Is there a complete gap above band 1 of an oblique lattice with plane group p2?

An atom in the infinite continuum has H = −∇² + V with

V = 2 cos y + 2.5 cos(x − y).

The coordinates are the phases bᵢ·r of the cell's reciprocal basis, so ∇² = ∂x² + 0.5∂x∂y + 2∂y², with energies in units of ħ²b₁²/2m. Reciprocal vectors G = (h, j) have integer entries, and |G|² = h² + 0.5hj + 2j². Bound Δ = min E₂(k) − max E₁(k), over the whole Brillouin zone of the primitive cell. Γ is the point k = 0.

Bounds are rounded outwards (lower ones down, upper ones up), and squared distances are rounded up. Percentages and bounds on Δ come from the printed numbers, unless marked “before rounding” or “by slope”.

Term by term, V ≥ v = −(2×1 + 2.5×1) = −4.5. Treated as separate oscillators (uncertified), the wells give Δ ≈ 1.5.

well at (in units of π) | per primitive cell | V | curvatures κ | quanta √(2κ) | lowest level
(0, 1) | 1 | −4.50 | 1.05, 9.20 | 1.45, 4.29 | −1.63

Symmetry and time reversal leave 1/2 of the zone, a polygon with corners (4/31, −16/31), (−4/31, 16/31), (19/31, −14/31), (12/31, 14/31) and (12/31, −17/31), where |k|² ≤ 20/31. Plane waves up to a cutoff give upper bounds. On the rest H(k) ≥ d(G) = (|G| − |k|max)² − 4.5. If every d exceeds −0.6, subtracting Σ V|G⟩⟨G|V/(d + 0.6) over them (Schur) gives a lower matrix, whose levels below −0.6 are lower bounds at every k. Where a coarse search puts the edges, the two matrices give:

G² up to | waves | least d | E₁ at (1/2, −1/2) | E₂ at (1/2, 0)
5 | 13 | (√7 − 0.803)² − 4.5 ≈ −1.1 | ≤ −1.57, no lower bound | ≤ −0.69, no lower bound
10 | 27 | (√12.5 − 0.803)² − 4.5 ≈ 3.0 | [−1.891, −1.858] | [−0.813, −0.784]
20.5 | 51 | (√22.5 − 0.803)² − 4.5 ≈ 11.0 | [−1.8759, −1.8733] | [−0.79504, −0.79464]
41 | 97 | (√45 − 0.803)² − 4.5 ≈ 30.4 | [−1.87505, −1.87504] | [−0.79486, −0.79485]

With 97 waves, the symmetry points and corners show that Δ ≤ −0.79 + 1.88 = 1.09:

k | levels for V = 0 | E₁ | E₂
Γ | 0, 1 (×2) | [−1.90, −1.89] | [−0.66, −0.65]
(1/2, 0) | 1/4 (×2) | [−1.89, −1.88] | [−0.80, −0.79]
(0, 1/2) | 1/2 (×2) | [−1.88, −1.87] | [−0.70, −0.69]
(1/2, −1/2) | 5/8 (×2) | [−1.88, −1.87] | [−0.71, −0.70]
(4/31, −16/31) | 16/31 (×2) | [−1.88, −1.87] | [−0.70, −0.69]
(19/31, −14/31) | 20/31 (×3) | [−1.88, −1.87] | [−0.72, −0.71]

In between, use that H(k) − |k|² is affine in k. Cut the domain into six cells and freeze the lowest state of each centre. Its energy is at least E₁ and convex in k, so the corners prove E₁ ≤ −1.46:

corners | top Ritz value there
(0, 0), (−4/31, 16/31), (12/31, 14/31) | −1.66, −1.77, −1.72
(4/31, −16/31), (0, 0), (8/31, −1/31) | −1.65, −1.82, −1.82
(4/31, −16/31), (19/31, −14/31), (8/31, −1/31) | −1.75, −1.78, −1.71
(4/31, −16/31), (19/31, −14/31), (12/31, −17/31) | −1.81, −1.80, −1.87
(8/31, −1/31), (0, 0), (12/31, 14/31) | −1.83, −1.79, −1.61
(8/31, −1/31), (19/31, −14/31), (12/31, 14/31) | −1.85, −1.49, −1.46

For E₂, cut the domain afresh, and in each cell add to the lower matrix a large multiple of the projector on the centre's lowest state. That has rank one, so the least eigenvalue μ is still at most E₂. For any point c, μ − |k − c|² is concave in k, so its least value at the corners bounds the whole cell. With rounded entries this gives E₂ ≥ −1.16:

corners | μ there | c | squared distance to c | least difference
(0, 0), (−4/31, 16/31), (12/31, 14/31) | −0.73, −0.71, −0.85 | (0.23, 0.27) | 0.23, 0.21, 0.11 | −0.96
(4/31, −16/31), (0, 0), (8/31, −1/31) | −0.74, −0.66, −0.77 | (0.2, −0.26) | 0.15, 0.15, 0.12 | −0.89
(4/31, −16/31), (19/31, −14/31), (8/31, −1/31) | −0.79, −0.77, −0.74 | (0.27, −0.32) | 0.12, 0.13, 0.17 | −0.91
(4/31, −16/31), (19/31, −14/31), (12/31, −17/31) | −0.76, −0.79, −0.72 | (0.4, −0.48) | 0.09, 0.05, 0.01 | −0.85
(8/31, −1/31), (0, 0), (12/31, 14/31) | −0.74, −0.73, −0.84 | (0.23, 0.26) | 0.17, 0.22, 0.12 | −0.96
(8/31, −1/31), (19/31, −14/31), (12/31, 14/31) | −0.77, −0.72, −0.78 | (0.5, 0.02) | 0.08, 0.44, 0.37 | −1.16

Conversely, E₁ ≥ −1.8750472 at (1/2, −1/2) and E₂ ≤ −0.7948526 at (1/2, 0), so Δ ≤ 1.0801946. The slack is the distance to that, as a share of its size. Now bisect the worst cell repeatedly, each half keeping its parent's bound if that is better. Here the corner values and distances aren't rounded. For comparison, the last column uses only that √(E + 4.5) has slope at most 1 in k, with at least as many cells.

cells | max E₁ ≤ | min E₂ ≥ | Δ ≥ | slack | time | Δ ≥, by slope
3 + 3 | −1.02 | −1.38 | −0.36 | 133% | 22 ms | −5.54
6 + 6 | −1.46 | −1.15 | 0.31 | 71% | 54 ms | −3.51
24 + 24 | −1.810 | −0.816 | 0.994 | 8.0% | 0.2 s | −0.66
100 + 100 | −1.8659 | −0.7949 | 1.0710 | 0.85% | 1.1 s | 0.28
400 + 100 | −1.87458 | −0.79486 | 1.07972 | 0.044% | 2.2 s | 0.72
1600 + 100 | −1.8750461 | −0.7948537 | 1.0801924 | 0.00020% | 7.1 s | 0.93

So 1.0801924 ≤ Δ ≤ 1.0801946, and the gap is complete. Before rounding, the cutoff's uncertainty in the two levels behind the upper bound makes up 46% of this interval. Discarding the cells whose bounds rule them out puts the maximum within 0.13 of (1/2, −1/2) and the minimum within 0.0025 of (1/2, 0), up to symmetry, so the gap is indirect. The oscillator estimate is about 1.4 times the gap.

The same proof at other depths gives:

V scaled by | max E₁ | min E₂ | Δ
0.25 | [0.16, 0.17] | [0.18, 0.19] | [0.01, 0.03]
0.5 | [−0.45, −0.43] | [−0.01, 0.00] | [0.42, 0.45]
0.75 | [−1.13, −1.12] | [−0.34, −0.33] | [0.78, 0.80]
1 | [−1.8750472, −1.8750461] | [−0.7948537, −0.7948526] | [1.0801924, 1.0801946]